Consistent marginals for the spin-1 XXZ chain with a field along x

Each site n ∈ ℤ has a spin Sₙ of length 1 (ħ = 1), and

H = Σₙ [SˣₙSˣₙ₊₁ + SʸₙSʸₙ₊₁ + 3 SᶻₙSᶻₙ₊₁ − Sˣₙ].

Bound the ground-state energy per site, e, by requiring a cluster's density matrix to look translation invariant.

Gaps and percentages come from the printed, rounded numbers, unless stated otherwise.

On S₁S₂S₃, sharing each term equally among its copies gives

K = (1/2) (Sˣ₁Sˣ₂ + Sʸ₁Sʸ₂ + Sˣ₂Sˣ₃ + Sʸ₂Sʸ₃) + (3/2) (Sᶻ₁Sᶻ₂ + Sᶻ₂Sᶻ₃) − (1/3) (Sˣ₁ + Sˣ₂ + Sˣ₃),

whose translates add up to H. The lowest of the 27 levels of K is −3.2696. So e ≥ −3.2696 (bounds are verified and rounded outwards). Averaged over translations, the true state has the same reduced density matrix (marginal) on S₁S₂ and S₂S₃, and minimizing ⟨K⟩ under that condition raises the bound to −3.1866. To see what matters, each row below requires one more operator to have the same mean on all its copies in the cluster. Each was picked for its gain and simplicity, from up to 13 tried at that step. Any last rows that gained almost nothing are left out.

operator | copies' means in the previous optimal density matrix | e ≥ | part of the full gain so far
Sˣₙ | 0.29, −0.03, 0.29 | −3.2314 | 46%
(Sᶻₙ)² | 0.965, 0.938, 0.965 | −3.1937 | 91%

The multipliers of these conditions add terms that cancel between translates. Rounded, they give the certificate

K′ = 0.5 (Sˣ₁Sˣ₂ + Sʸ₁Sʸ₂) + 0.5 (Sˣ₂Sˣ₃ + Sʸ₂Sʸ₃) + 1.5 Sᶻ₁Sᶻ₂ + 1.5 Sᶻ₂Sᶻ₃ − 0.12 Sˣ₁ − 0.76 Sˣ₂ − 0.12 Sˣ₃ + 1.14 (Sᶻ₁)² − 2.28 (Sᶻ₂)² + 1.14 (Sᶻ₃)².

The lowest of the 27 levels of K′ is −3.19385. So e ≥ −3.1939. The last row's −3.1937 uses the multipliers before rounding, and the full −3.1866 uses all the conditions, in separate certificates.

On S₁…S₄, equal shares give −3.2193, and equal marginals on S₁S₂S₃ and S₂S₃S₄ give −3.17271.

operator | copies' means in the previous optimal density matrix | e ≥ | part of the full gain so far | lost if only this row is dropped (from unrounded values)
Sˣₙ | 0.23, 0.06, 0.06, 0.23 | −3.2063 | 28% | 1%
SᶻₙSᶻₙ₊₁ | −0.946, −0.918, −0.946 | −3.1770 | 91% | 4%
(Sᶻₙ)²(Sᶻₙ₊₁)² | 0.949, 0.944, 0.949 | −3.1755 | 94% | 2%
Sˣₙ(Sᶻₙ₊₁)² | 0.118, 0.115, 0.120 | −3.1751 | 95% | 1%
SʸₙSʸₙ₊₁Sˣₙ₊₂ | −0.020, −0.011 | −3.1748 | 96% | under 0.1%
(Sᶻₙ)²Sˣₙ₊₁ | 0.120, 0.116, 0.117 | −3.1744 | 96% | 0.8%

Rounded, the multipliers of these conditions give

K″ = 0.34 (Sˣ₁Sˣ₂ + Sʸ₁Sʸ₂) + 0.32 (Sˣ₂Sˣ₃ + Sʸ₂Sʸ₃) + 0.34 (Sˣ₃Sˣ₄ + Sʸ₃Sʸ₄) + 0.4 Sᶻ₁Sᶻ₂ + 2.22 Sᶻ₂Sᶻ₃ + 0.38 Sᶻ₃Sᶻ₄ − 0.08 Sˣ₁ − 0.42 Sˣ₂ − 0.46 Sˣ₃ − 0.04 Sˣ₄ + 0.26 (Sᶻ₁)²(Sᶻ₂)² − 0.5 (Sᶻ₂)²(Sᶻ₃)² + 0.24 (Sᶻ₃)²(Sᶻ₄)² − 0.02 Sˣ₁(Sᶻ₂)² − 0.22 Sˣ₂(Sᶻ₃)² + 0.24 Sˣ₃(Sᶻ₄)² − 0.02 Sʸ₁Sʸ₂Sˣ₃ + 0.02 Sʸ₂Sʸ₃Sˣ₄ + 0.24 (Sᶻ₁)²Sˣ₂ − 0.2 (Sᶻ₂)²Sˣ₃ − 0.04 (Sᶻ₃)²Sˣ₄.

The lowest of the 81 levels of K″ is −3.17603. So e ≥ −3.1761. The last row's −3.1744 uses the multipliers before rounding, and the full −3.17271 uses all the conditions, in separate certificates.

Matrix-product states of bond dimension χ give e ≤ −3.1674 (χ = 2) and −3.1684 (χ = 4 to 32). The best product state found has −3.0625, so the correlation energy is about 0.1059. The table's three lower bounds impose no condition, equal means for the terms of H, and equal marginals. The gap from the third to −3.1684 is given relative to the correlation energy.

cluster | states | no condition | terms of H | marginals | gap | time
S₁S₂ | 9 | −3.572 | −3.572 | −3.572 | 381% | 0.2 s
S₁S₂S₃ | 27 | −3.2696 | −3.2314 | −3.1866 | 17% | 0.01 s
S₁…S₄ | 81 | −3.2193 | −3.1769 | −3.17271 | 4.1% | 0.09 s

Hence −3.17271 ≤ e ≤ −3.1684. The lower bound comes from the marginals on S₁…S₄, by a separate certificate that is not printed. On S₁…S₄, operators outside H close 49% of the gap left at −3.1769.

uncertified mean | optimum on 3 spins | on 4 | trial state
SˣₙSˣₙ₊₁ + SʸₙSʸₙ₊₁ | −0.268 | −0.232 | −0.207
SᶻₙSᶻₙ₊₁ | −0.936 | −0.947 | −0.950
Sˣₙ | 0.110 | 0.100 | 0.112
(Sᶻₙ)² | 0.961 | 0.967 | 0.970

The optimum has entropy 1.05 bits on S₁S₂S₃ but 1.23 on S₁S₂, a drop that no translation-invariant state can have. On S₁…S₄ the drop is 1.2 bits.

With coefficient g on O = Sˣₙ, equal marginals within S₁…S₄ and freshly optimized trial states with χ ≤ 16 give:

g | e ≥ | e ≤ | product state | gap | ⟨O⟩ at the optimum | in the trial state
−0.25 | −3.128 | −3.116 | −3.004 | 11% | 0.024 | 0.028
−0.5 | −3.1360 | −3.1266 | −3.0156 | 8.5% | 0.048 | 0.056
−1 | −3.17271 | −3.1684 | −3.0625 | 4.1% | 0.100 | 0.112
−1.5 | −3.2428 | −3.2384 | −3.1406 | 4.5% | 0.173 | 0.168
−2 | −3.3427 | −3.3370 | −3.2500 | 6.6% | 0.225 | 0.226